Ising model on the NbO net, with J₁, J₂, J₃, W and h

The infinite NbO net consists of the integer points (x, y, z) with one or two odd coordinates, with metric R² = x² + y² + z². Each site has a spin σ = ±1, and H = Σ J σᵢσⱼ + Σ W σᵢσⱼσₖ − Σ h σᵢ, counting each pair once, with couplings labelled by symmetry class. W acts on every image of the right triangle (1,0,0), (0,1,0), (1,1,0) (4 per site).

class | R² | example | pairs per site
1 | 1 | (1,0,0) to (1,1,0) | 2
2 | 2 | (1,0,0) to (0,1,0) | 4
3 | 3 | (1,1,0) to (0,0,1) | 4

Bound the ground-state energy per site, E₀, for (J₁, J₂, J₃, W, h) = (4, 1, 2, −1, 8), (5, 1, 2, 1, 37) and (3, 1, 1, 1, 35).

With spatial averages M = ⟨σ⟩, C = ⟨σᵢσⱼ⟩ and T = ⟨σᵢσⱼσₖ⟩, the energy per site is E = 2J₁C₁ + 4J₂C₂ + 4J₃C₃ + 4WT − hM. An inequality that holds in every state of a small cluster can be averaged over all the cluster's symmetry images. That makes it a linear constraint on these moments in any configuration, periodic or not. Below, a, b, c, … are the values on a cluster's sites, in order, and brackets give the classes of their pairs. Each step adds a constraint that the last optimum violates, and minimizes E again. The steps were picked from a wider search, with the final certificate known.

For (4, 1, 2, −1, 8), E = −8M + 8C₁ + 4C₂ + 8C₃ − 4T. Term by term, E ≥ −32 at the moments (M, C₁, C₂, C₃, T) = (1, −1, −1, −1, 1).
On the pair a (1,1,0), b (0,0,1) [in class 3], L₁ = ⟨(1−a)(1−b)⟩ = 1 − 2M + C₃ ≥ 0. It was −2 at the last optimum; now linear programming gives E ≥ −24 at (0, −1, −1, −1, 1).
On the right triangle a (1,0,0), b (0,1,0), c (1,1,0) [ac, bc in class 1; ab in 2], ⟨(a+b+c)²⟩ = 3 + 4C₁ + 2C₂ ≥ 1, as the sum is odd, so L₂ = 1 + 2C₁ + C₂ ≥ 0. It was −2; now E ≥ −16 at (0, −1, 1, −1, 1).
On (1,0,0), (0,1,0), (1,1,0) [ac, bc in 1; ab in 2; abc in T], L₃ = ⟨(1−a)(1−b)(1−c)⟩ = 1 − 3M + 2C₁ + C₂ − T ≥ 0. It was −1; now E ≥ −40/3 at (−1/3, −1, 1, −1, 1).
On the sites of L₁, L₄ = ⟨(1+a)(1+b)⟩ = 1 + 2M + C₃ ≥ 0. It was −2/3; now E ≥ −12 at (0, −1, 1, −1, 0).
The certificate is E + 12 = 4L₃ + 2L₄ + 6(1 + C₃), in which no term is negative. From above, a search of periodic cells suggests σ = −1 only where x + y + z ≡ 0 mod 2 (6-site cell). Per cell 12 of 12, 0 of 24 and 24 of 24 pairs are antiparallel, which matches the optimum, so E₀ = −12.
Relative to the ordering energy (a uniformly random configuration’s energy minus this one’s), 12, the gap went 167%, 100%, 33%, 11%, 0, and dropping one constraint reopens it to 33% (L₃) or 11% (L₄). The simpler choice of σ = +1 only where x + y ≡ 0 mod 2 (3-site cell) has moments (−1/3, −1/3, −1/3, 1, 1), so the certificate's nonzero terms are L₄ = 4/3 and 1 + C₃ = 2, and it lies 2·(4/3) + 6·2 = 44/3 above the lower bound.

For (5, 1, 2, 1, 37), E = −37M + 10C₁ + 4C₂ + 8C₃ + 4T. With L₁ to L₄, E ≥ −29 at (1, 0, 1, 1, −1).
On (1,0,0), (1,1,0) [in class 1], L₅ = ⟨(1−a)(1−b)⟩ = 1 − 2M + C₁ ≥ 0. It was −1; now E ≥ −27 at (1, 1, −1, 1, −1).
On (1,0,0), (0,1,0) [in class 2], L₆ = ⟨(1−a)(1−b)⟩ = 1 − 2M + C₂ ≥ 0. It was −2; now E ≥ −71/3 at (1/3, −1/3, −1/3, −1/3, −1).
On the rectangle a (0,1,0), b (1,1,0), c (0,0,1), d (1,0,1) [ab, cd in 1; ac, bd in 2; ad, bc in 3], ⟨(a+b+c+d−1)²⟩ = 5 − 8M + 4C₁ + 4C₂ + 4C₃ ≥ 1, so L₇ = 1 − 2M + C₁ + C₂ + C₃ ≥ 0. It was −2/3; now E ≥ −45/2 at (1/2, 0, 0, 0, −1).
On (1,0,0), (0,1,0), (1,1,0) [ab in class 2; abc in T], ⟨(1−a)(1+b)(1−c) + (1+a)(1−b)(1−c)⟩ = 2 − 2M − 2C₂ + 2T, so L₈ = 1 − M − C₂ + T ≥ 0. It was −1/2; now E ≥ −41/2 at (1/2, 0, 0, 0, −1/2).
On a (1,0,0), b (0,1,0), c (1,1,0), d (0,0,1), e (1,0,1) [ac, ae, bc, de in 1; ab, ad, bd, ce in 2; be, cd in 3], ⟨(a+b+c+d+e−2)²⟩ = 9 − 20M + 8C₁ + 8C₂ + 4C₃ ≥ 1, so L₉ = 2 − 5M + 2C₁ + 2C₂ + C₃ ≥ 0. It was −1/2; now E ≥ −93/5 at (3/5, 1/5, 1/5, 1/5, −1/5).
On the octahedron a (1,0,0), b (0,1,0), c (1,1,0), d (0,0,1), e (1,0,1), f (0,1,1) [ac, ae, bc, bf, de, df in 1; ab, ad, bd, ce, cf, ef in 2; af, be, cd in 3], ⟨(a+b+c+d+e+f−3)²⟩ = 15 − 36M + 12C₁ + 12C₂ + 6C₃ ≥ 1, so L₁₀ = 7 − 18M + 6C₁ + 6C₂ + 3C₃ ≥ 0. It was −4/5; now E ≥ −55/3 at (1/3, −1/3, 1/3, −1/3, −1/3).
The certificate is E + 55/3 = (13/4)L₁ + 2L₅ + (3/2)L₇ + 4L₈ + (13/12)L₁₀. Take σ = −1 only at (1,0,0), (0,0,1), with periods (2,0,0), (0,2,0), (0,0,2) (6-site cell). Per cell 8 of 12, 8 of 24 and 16 of 24 pairs are antiparallel, which matches the optimum, so E₀ = −55/3.
Relative to the ordering energy, 55/3, the gap went 58%, 47%, 29%, 23%, 12%, 1.5%, 0, and dropping one constraint reopens it to 27% (L₁), 16% (L₈) or 1.5% (L₁₀). Dropping just L₅ or L₇ costs nothing. For general couplings the multipliers are (8J₃ + h − 4J₁ − 8J₂ − 12W)/4 on L₁, 2J₁ − 4J₂ − 4W on L₅, (4J₁ + 8J₃ + 4W − h)/2 on L₇, 4W on L₈ and (8J₂ + 4W + h − 4J₁ − 8J₃)/12 on L₁₀. Varying h alone, the proof holds for 24 ≤ h ≤ 40. Below 24 the structure is beaten by σ = −1 only where x + y + z ≡ 0 mod 2 (6-site cell), with moments (0, −1, 1, −1, 0). Above 40 it is beaten by σ = −1 only at (0,0,1), with periods (2,0,0), (0,2,0), (0,0,2) (6-site cell), with moments (2/3, 1/3, 1/3, 1/3, 0).

For (3, 1, 1, 1, 35), E = −35M + 6C₁ + 4C₂ + 4C₃ + 4T. With L₁ to L₁₀, E ≥ −56/3 at (2/3, 1/3, 1/3, 1/3, 0).
The certificate is E + 56/3 = (11/4)L₁ + (7/2)L₅ + (11/2)L₆ + 4L₈ + (5/12)L₁₀. Take σ = −1 only at (0,0,1), with periods (2,0,0), (0,2,0), (0,0,2) (6-site cell). Per cell 4 of 12, 8 of 24 and 8 of 24 pairs are antiparallel, which matches the optimum, so E₀ = −56/3.
Relative to the ordering energy, 56/3, dropping one constraint reopens the gap to 20% (L₁), 20% (L₆), 34% (L₈) or 1.8% (L₁₀). Dropping just L₅ costs nothing. As C₃ = 1/3 + (1/2)L₁ − L₅ − L₆ + (1/6)L₁₀, any configuration within ε of E₀ has 1/3 − (2/7)ε ≤ C₃ ≤ 1/3 + (2/5)ε.

The searches whose results were kept took 0.9 s.